Rydberg blockade on a 36-site patch of the honeycomb lattice, at detuning Δ = 1

36 atoms sit on a triangular grid of spacing 1 (dots are empty):
   .   .   .   1   2   .   .
 3   .   4   5   .   6   7
   8   9   .  10  11   .  12
 .   .  13  14   .  15  16
   .  17   .  18  19   .  20
 .   .  21  22   .  23  24
  25  26   .  27  28   .  29
30   .  31  32   .  33  34
   .   .   .  35  36   .   .
A radius of 1.3 blockades 45 pairs. No such pair may be doubly excited. In units of half the Rabi frequency, H = −Σ σˣᵢ − Δk on the allowed configurations, where k counts excited atoms and Δ = 1. Bound the lowest energy E₀.

Bounds, including those on Hψ/ψ, ⟨k⟩ and the cliques' levels, are rounded outwards (lower ones down, upper ones up). Widths come from the printed bounds.

Keeping the blockade only inside the cliques {1,5}, {2,6}, {3,8}, {4,9}, {7,12}, {10,11}, {13,17}, {14,18}, {15,16}, {19,23}, {20,24}, {21,26}, {22,27}, {25,30}, {28,33}, {29,34}, {31,32}, {35,36} enlarges the space, which can only lower the energy. Each clique is then a superatom whose drive grows as √size, with lowest level −(1 + √(1 + 4×2))/2 = −2, so E₀ ≥ −18×2 = −36. Keeping it inside the larger parts {1…18} and {19…36}, with 5552 and 5610 states, certified diagonalization gives E₀ ≥ −15.651 − 15.629 = −31.28.

Off-diagonal elements are ≤ 0, so E₀ ≥ min Hψ/ψ for any ψ > 0 (Barta). The N(k) configurations with k excitations leave at most F(k) atoms free to be excited. Take ψ = 1ᵏ. Then Hψ/ψ (last column) is lowest for an excited set that leaves the most free:
k | N | F | −k − k − F ≥
0 | 1 | 36 | −36
1 | 36 | 34 | −36
2 | 585 | 32 | −36
3 | 5684 | 29 | −35
4 | 36,874 | 27 | −35
5 | 168,924 | 25 | −35
6 | 563,694 | 22 | −34
7 | 1,393,383 | 20 | −34
8 | 2,570,001 | 18 | −34
9 | 3,536,705 | 16 | −34
10 | 3,607,439 | 14 | −34
11 | 2,691,536 | 12 | −34
12 | 1,439,012 | 11 | −35
13 | 535,519 | 9 | −35
14 | 133,660 | 7 | −35
15 | 21,539 | 5 | −35
16 | 2197 | 4 | −36
17 | 141 | 2 | −36
18 | 5 | 0 | −36
So this ψ gives E₀ ≥ −36.00. From above, ψ = 1ᵏ weights the rows by N×1ᵏ, mostly k = 5 (1.0%), k = 6 (3.4%), k = 7 (8.3%), k = 8 (15.4%), k = 9 (21.2%), k = 10 (21.6%), k = 11 (16.1%), k = 12 (8.6%) and k = 13 (3.2%). The unrounded weights give ⟨k⟩ ≥ 9.497, so E₀ ≤ −(1 + 2/1)⟨k⟩ ≤ −28.49.

Now let ψ be any function of k. Barta gives E₀ ≥ −34.61 if every ratio r(k) = ψ(k+1)/ψ(k) has F(k)r(k) ≤ 34.61 − k − k/r(k−1). Rounding each down:
  r(0) = 34.61/36 → 0.9613
  r(1) = (34.61 − 1 − 1/0.9613)/34 → 0.9579
  r(2) = (34.61 − 2 − 2/0.9579)/32 → 0.9538
  r(3) = (34.61 − 3 − 3/0.9538)/29 → 0.9815
  then 0.9827, 0.9808, 1.0223, 1.0381, 1.0502, 1.065, 1.0871, 1.1242, 1.085, 1.0698, 1.0747, 1.1305, 1.1142, 1.1762
and finally 34.61 − 18 − 18/1.1762 ≈ 1.3 ≥ 0. This is a tridiagonal eigenproblem with squared off-diagonals (k+1)F(k) = 36, 68, 96, 116, 135, 150, 154, 160, 162, 160, 154, 144, 143, 126, 105, 80, 68, 36. Rayleigh's upper bound replaces F(k) by its mean (k+1)N(k+1)/N(k), giving 36, 65.0, 87.4, 104, 115, 120, 121, 118, 111, 102, 90.3, 77.0, 62.9, 48.9, 36.3, 26.1, 18.5, 11.5.

Barta's and Rayleigh's bounds, each optimized separately, with parameters counted after symmetry and widths relative to the 10.53 that driving provably gains below −18:
  ψ(k), from the two tridiagonal eigenvalues (18 parameters): [−34.61, −28.53], 58%
The larger parts do better from below, and narrow that to [−31.28, −28.53], 26%.

Elsewhere ψ(k) gives [−8.05, −7.62] at Δ = −4, [−24.16, −20.59] at Δ = 0, [−48.04, −40.77] at Δ = 2 and [−361.80, −360.57] at Δ = 20. For large Δ the ends approach −18Δ − 36/Δ and −18Δ − 11.5/Δ.